From DQG towards DQG+T1+T2, one inequality at a time: SiP⁻, (10e, 8o)

The bond length is set to 2.00 Å. H is the Coulomb Hamiltonian of 10 electrons in the 8 natural orbitals of a ¹A₁ CASSCF/cc-pVDZ solution, with 10 inner orbitals (6 a₁, 2 b₁, 2 b₂) kept full. This finite model is defined by its integrals in double precision, and its lower bounds say nothing about the continuum.

Orbitals (C2v labels; main atomic weights):
1 (a₁): σ; P 3s 70%, Si 3s 23%
2 (a₁): nonbonding σ; Si 3s 60%, Si 3p 18%
3 (a₁): σ; P 3p 59%, Si 3p 39%
4 (b₁), 5 (b₂): π; P 3p 60%, Si 3p 39%
6 (b₁), 7 (b₂): π*; Si 3p 60%, P 3p 39%
8 (a₁): σ*; Si 3p 40%, P 3p 30%

The determinant Φ with occupations |22222000⟩ lies at −629.6541 hartree. E is H's lowest singlet eigenvalue, in millihartree (mEh) from there, and −E will be called the correlation energy. Starting from the DQG lower bound, how much does each short violated inequality of type T1 or T2 buy?

Energy bounds are rounded outwards (lower ones down, upper ones up). The gaps and percentages that follow come from the printed numbers.

⟨H⟩ is linear in the one- and two-electron density matrices (the moments), so its minimum under conditions that every state obeys is a lower bound, here certified in interval arithmetic. The minimizing moments are called the optimum. With annihilators a, occupations n = a†a and their total N, ⟨B†B⟩ ≥ 0 for any linear combination B of monomials aa (D), a†a† (Q) or a†a (G). For aaa (T1) or a†aa (T2), the three-electron terms cancel in ⟨B†B + BB†⟩ ≥ 0. The moments are spin-invariant, and obey the sum rules ⟨X(N − 10)⟩ = ⟨XS_z⟩ = 0 for X = 1 or a†a.

Full CI (328 ¹A₁ functions) gives a state Ψ with the leading weights |22222000⟩ 0.905, |22211110⟩ 0.022, |22202200⟩ 0.019, |22220020⟩ 0.019, |22112101⟩ 0.0077, |22121011⟩ 0.0077 and occupations 1.994, 1.985, 1.975, 1.924, 1.924, 0.085, 0.085, 0.029. Ψ proves E ≤ −79.708 and is numerically exact, so a lower bound's gap to that is its own slack. DQG gives E ≥ −87.85, a gap of 10% of the correlation energy, and DQG+T1+T2 gives E ≥ −80.372 (0.83%, in 1.4 s). Each step below finds a few monomials that expose a violation in the last optimum, imposes the condition on all their combinations (a small block of its matrix), and minimizes again. Progress is given as a share of the way from DQG to DQG+T1+T2. Moments are uncertified, and those of the DQG optimum include the occupations 1.989, 1.976, 1.967, 1.913, 1.913, 0.103, 0.103, 0.035.

Step 1. The optimum violates T2 on orbitals 2 [nonbonding σ], 5 [π] and 6 [π*]. Take B₁ = a†₅↓a₆↓a₂↑ and B₂ = a†₅↑a₆↑a₂↑ (braces are anticommutators).
rounded mean of | Ψ | DQG
{B₁†, B₁} = n₂↑(1−n₅↓)n₆↓ + (1−n₂↑)n₅↓(1−n₆↓) = n₅↓ − n₂↑n₅↓ + n₂↑n₆↓ − n₅↓n₆↓ | 0.0103 | 0.0044
{B₂†, B₂} = n₂↑(1−n₅↑)n₆↑ + (1−n₂↑)n₅↑(1−n₆↑) | 0.0102 | 0.0042
{B₁†, B₂} = −[n₂↑ + (1−n₂↑)]a†₅↑a†₆↓a₆↑a₅↓ = −a†₅↑a†₆↓a₆↑a₅↓ | −0.0036 | −0.0070
In the last column the cross term's size exceeds the Cauchy–Schwarz limit √(0.0044×0.0042) = 0.0043. For B = B₁ + B₂, ⟨B†B + BB†⟩ = 0.0044 + 0.0042 − 2×0.0070 = −0.0054, against 0.0133 in Ψ. Then E ≥ −87.81, up by 0.04, and 0.5% of the way.

Step 2. The optimum violates T1 on orbitals 2 [nonbonding σ], 4 [π] and 6 [π*]. Take B₁ = a₄↑a₂↓a₂↑ and B₂ = a₆↓a₆↑a₄↑.
rounded mean of | Ψ | after step 1
{B₁†, B₁} = n₂↑n₂↓n₄↑ + (1−n₂↑)(1−n₂↓)(1−n₄↑) = 1 − n₂↑ − n₂↓ − n₄↑ + n₂↑n₂↓ + n₂↑n₄↑ + n₂↓n₄↑ | 0.9542 | 0.9538
{B₂†, B₂} = n₄↑n₆↑n₆↓ + (1−n₄↑)(1−n₆↑)(1−n₆↓) | 0.0051 | 0.0024
{B₁†, B₂} = [n₄↑ + (1−n₄↑)]a†₂↑a†₂↓a₆↓a₆↑ = a†₂↑a†₂↓a₆↓a₆↑ | −0.0555 | −0.0669
In the last column the cross term's size exceeds the Cauchy–Schwarz limit √(0.9538×0.0024) = 0.0478. For B = B₁ + 10B₂, ⟨B†B + BB†⟩ = 0.9538 + 100×0.0024 − 20×0.0669 = −0.1442, against 0.3542 in Ψ. Then E ≥ −87.80, up by 0.01, and 0.7% of the way.

Step 3. The optimum violates T2 on orbitals 2 [nonbonding σ], 4, 5 [π] and 6, 7 [π*]. Take B₁ = a†₆↓a₅↑a₂↓, B₂ = a†₂↑a₇↑a₄↑ and B₃ = a†₄↓a₇↑a₂↓, with {B₁†, B₂} = 0.
rounded mean of | Ψ | after step 2
{B₁†, B₁} = n₂↓n₅↑(1−n₆↓) + (1−n₂↓)(1−n₅↑)n₆↓ = n₆↓ + n₂↓n₅↑ − n₂↓n₆↓ − n₅↑n₆↓ | 0.9258 | 0.9190
{B₂†, B₂} = (1−n₂↑)n₄↑n₇↑ + n₂↑(1−n₄↑)(1−n₇↑) | 0.0352 | 0.0421
{B₃†, B₃} = n₂↓(1−n₄↓)n₇↑ + (1−n₂↓)n₄↓(1−n₇↑) | 0.0139 | 0.0105
{B₁†, B₃} = −[n₂↓ + (1−n₂↓)]a†₄↓a†₅↑a₇↑a₆↓ = −a†₄↓a†₅↑a₇↑a₆↓ | −0.0870 | −0.1025
{B₂†, B₃} = [n₇↑ + (1−n₇↑)]a†₄↑a†₄↓a₂↓a₂↑ = a†₄↑a†₄↓a₂↓a₂↑ | 0.0092 | 0.0107
For B = B₁ − 2B₂ + 7B₃, the last column gives ⟨B†B + BB†⟩ = 0.9190 + 4×0.0421 + 49×0.0105 − 14×0.1025 − 28×0.0107 = −0.1327, against 0.2721 in Ψ. Then E ≥ −87.76, up by 0.04, and 1.2% of the way.

Step 4. The optimum violates T2 on orbitals 4, 5 [π] and 6 [π*]. For B = a†₅↓a₆↑a₄↑, {B†, B} = n₄↑(1−n₅↓)n₆↑ + (1−n₄↑)n₅↓(1−n₆↑) = n₅↓ − n₄↑n₅↓ + n₄↑n₆↑ − n₅↓n₆↑ has the mean 0.0013 in Ψ, but −0.0017 in that optimum. Then E ≥ −87.75, up by 0.01, and 1.3% of the way.

Step 5. The optimum violates T1 on orbitals 2 [nonbonding σ], 5 [π] and 7 [π*]. Take B₁ = a₅↑a₂↓a₂↑ and B₂ = a₇↓a₇↑a₅↑.
rounded mean of | Ψ | after step 4
{B₁†, B₁} = n₂↑n₂↓n₅↑ + (1−n₂↑)(1−n₂↓)(1−n₅↑) = 1 − n₂↑ − n₂↓ − n₅↑ + n₂↑n₂↓ + n₂↑n₅↑ + n₂↓n₅↑ | 0.9542 | 0.9517
{B₂†, B₂} = n₅↑n₇↑n₇↓ + (1−n₅↑)(1−n₇↑)(1−n₇↓) | 0.0051 | 0.0027
{B₁†, B₂} = [n₅↑ + (1−n₅↑)]a†₂↑a†₂↓a₇↓a₇↑ = a†₂↑a†₂↓a₇↓a₇↑ | −0.0555 | −0.0689
In the last column the cross term's size exceeds the Cauchy–Schwarz limit √(0.9517×0.0027) = 0.0507. For B = B₁ + 10B₂, ⟨B†B + BB†⟩ = 0.9517 + 100×0.0027 − 20×0.0689 = −0.1563, against 0.3542 in Ψ. Then E ≥ −87.72, up by 0.03, and 1.7% of the way.

Step 6. The optimum violates T2 on orbitals 4, 5 [π] and 7 [π*]. Take B₁ = a†₄↑a₇↑a₅↑ and B₂ = a†₄↓a₇↓a₅↑.
rounded mean of | Ψ | after step 5
{B₁†, B₁} = (1−n₄↑)n₅↑n₇↑ + n₄↑(1−n₅↑)(1−n₇↑) = n₄↑ − n₄↑n₅↑ − n₄↑n₇↑ + n₅↑n₇↑ | 0.0046 | 0.0055
{B₂†, B₂} = (1−n₄↓)n₅↑n₇↓ + n₄↓(1−n₅↑)(1−n₇↓) | 0.0092 | 0.0047
{B₁†, B₂} = −[n₅↑ + (1−n₅↑)]a†₄↓a†₇↑a₇↓a₄↑ = −a†₄↓a†₇↑a₇↓a₄↑ | −0.0036 | −0.0070
In the last column the cross term's size exceeds the Cauchy–Schwarz limit √(0.0055×0.0047) = 0.0051. For B = B₁ + B₂, ⟨B†B + BB†⟩ = 0.0055 + 0.0047 − 2×0.0070 = −0.0038, against 0.0066 in Ψ. Then E ≥ −87.70, up by 0.02, and 2.0% of the way.

Step 7. The optimum violates T2 on orbitals 2 [nonbonding σ], 4, 5 [π] and 6, 7 [π*]. Take B₁ = a†₇↓a₄↑a₂↓, B₂ = a†₂↑a₆↑a₅↑ and B₃ = a†₅↓a₆↑a₂↓, with {B₁†, B₂} = 0.
rounded mean of | Ψ | after step 6
{B₁†, B₁} = n₂↓n₄↑(1−n₇↓) + (1−n₂↓)(1−n₄↑)n₇↓ = n₇↓ + n₂↓n₄↑ − n₂↓n₇↓ − n₄↑n₇↓ | 0.9258 | 0.9212
{B₂†, B₂} = (1−n₂↑)n₅↑n₆↑ + n₂↑(1−n₅↑)(1−n₆↑) | 0.0352 | 0.0414
{B₃†, B₃} = n₂↓(1−n₅↓)n₆↑ + (1−n₂↓)n₅↓(1−n₆↑) | 0.0139 | 0.0113
{B₁†, B₃} = −[n₂↓ + (1−n₂↓)]a†₄↑a†₅↓a₇↓a₆↑ = −a†₄↑a†₅↓a₇↓a₆↑ | −0.0870 | −0.1010
{B₂†, B₃} = [n₆↑ + (1−n₆↑)]a†₅↑a†₅↓a₂↓a₂↑ = a†₅↑a†₅↓a₂↓a₂↑ | 0.0092 | 0.0111
For B = B₁ − 2B₂ + 7B₃, the last column gives ⟨B†B + BB†⟩ = 0.9212 + 4×0.0414 + 49×0.0113 − 14×0.1010 − 28×0.0111 = −0.0843, against 0.2721 in Ψ. Then E ≥ −87.67, up by 0.03, and 2.4% of the way.

Step 8. The optimum violates T2 on orbitals 4, 5 [π] and 6 [π*]. Take B₁ = a†₅↑a₆↑a₄↑ and B₂ = a†₅↓a₆↓a₄↑.
rounded mean of | Ψ | after step 7
{B₁†, B₁} = n₄↑(1−n₅↑)n₆↑ + (1−n₄↑)n₅↑(1−n₆↑) = n₅↑ − n₄↑n₅↑ + n₄↑n₆↑ − n₅↑n₆↑ | 0.0046 | 0.0057
{B₂†, B₂} = n₄↑(1−n₅↓)n₆↓ + (1−n₄↑)n₅↓(1−n₆↓) | 0.0092 | 0.0054
{B₁†, B₂} = −[n₄↑ + (1−n₄↑)]a†₅↓a†₆↑a₆↓a₅↑ = −a†₅↓a†₆↑a₆↓a₅↑ | −0.0036 | −0.0070
In the last column the cross term's size exceeds the Cauchy–Schwarz limit √(0.0057×0.0054) = 0.0055. For B = B₁ + B₂, ⟨B†B + BB†⟩ = 0.0057 + 0.0054 − 2×0.0070 = −0.0029, against 0.0066 in Ψ. Then E ≥ −87.65, up by 0.02, and 2.7% of the way.

Some later steps, taken in the same way:
step | type | the block's lowest eigenvalue | E ≥ | of the way | gap over −E
10 | T2 | −0.0012 | −87.62 | 3.1% | 9.9%
15 | T2 | −0.0018 | −87.52 | 4.4% | 9.8%
20 | T2 | −0.00037 | −87.38 | 6.3% | 9.6%
30 | T2 | −0.00055 | −87.16 | 9.2% | 9.3%
40 | T2 | −0.00020 | −87.04 | 11% | 9.2%

At step 10, withdrawing the block of step 1, 2, 3, 4, 5, 6, 7 or 8 would cost under 0.01, 0.02, 0.03, under 0.01, 0.06, under 0.01, 0.06 or 0.02 mEh. After step 40, the whole matrices still have an eigenvalue of −0.0050 in T1 and −0.0074 in T2.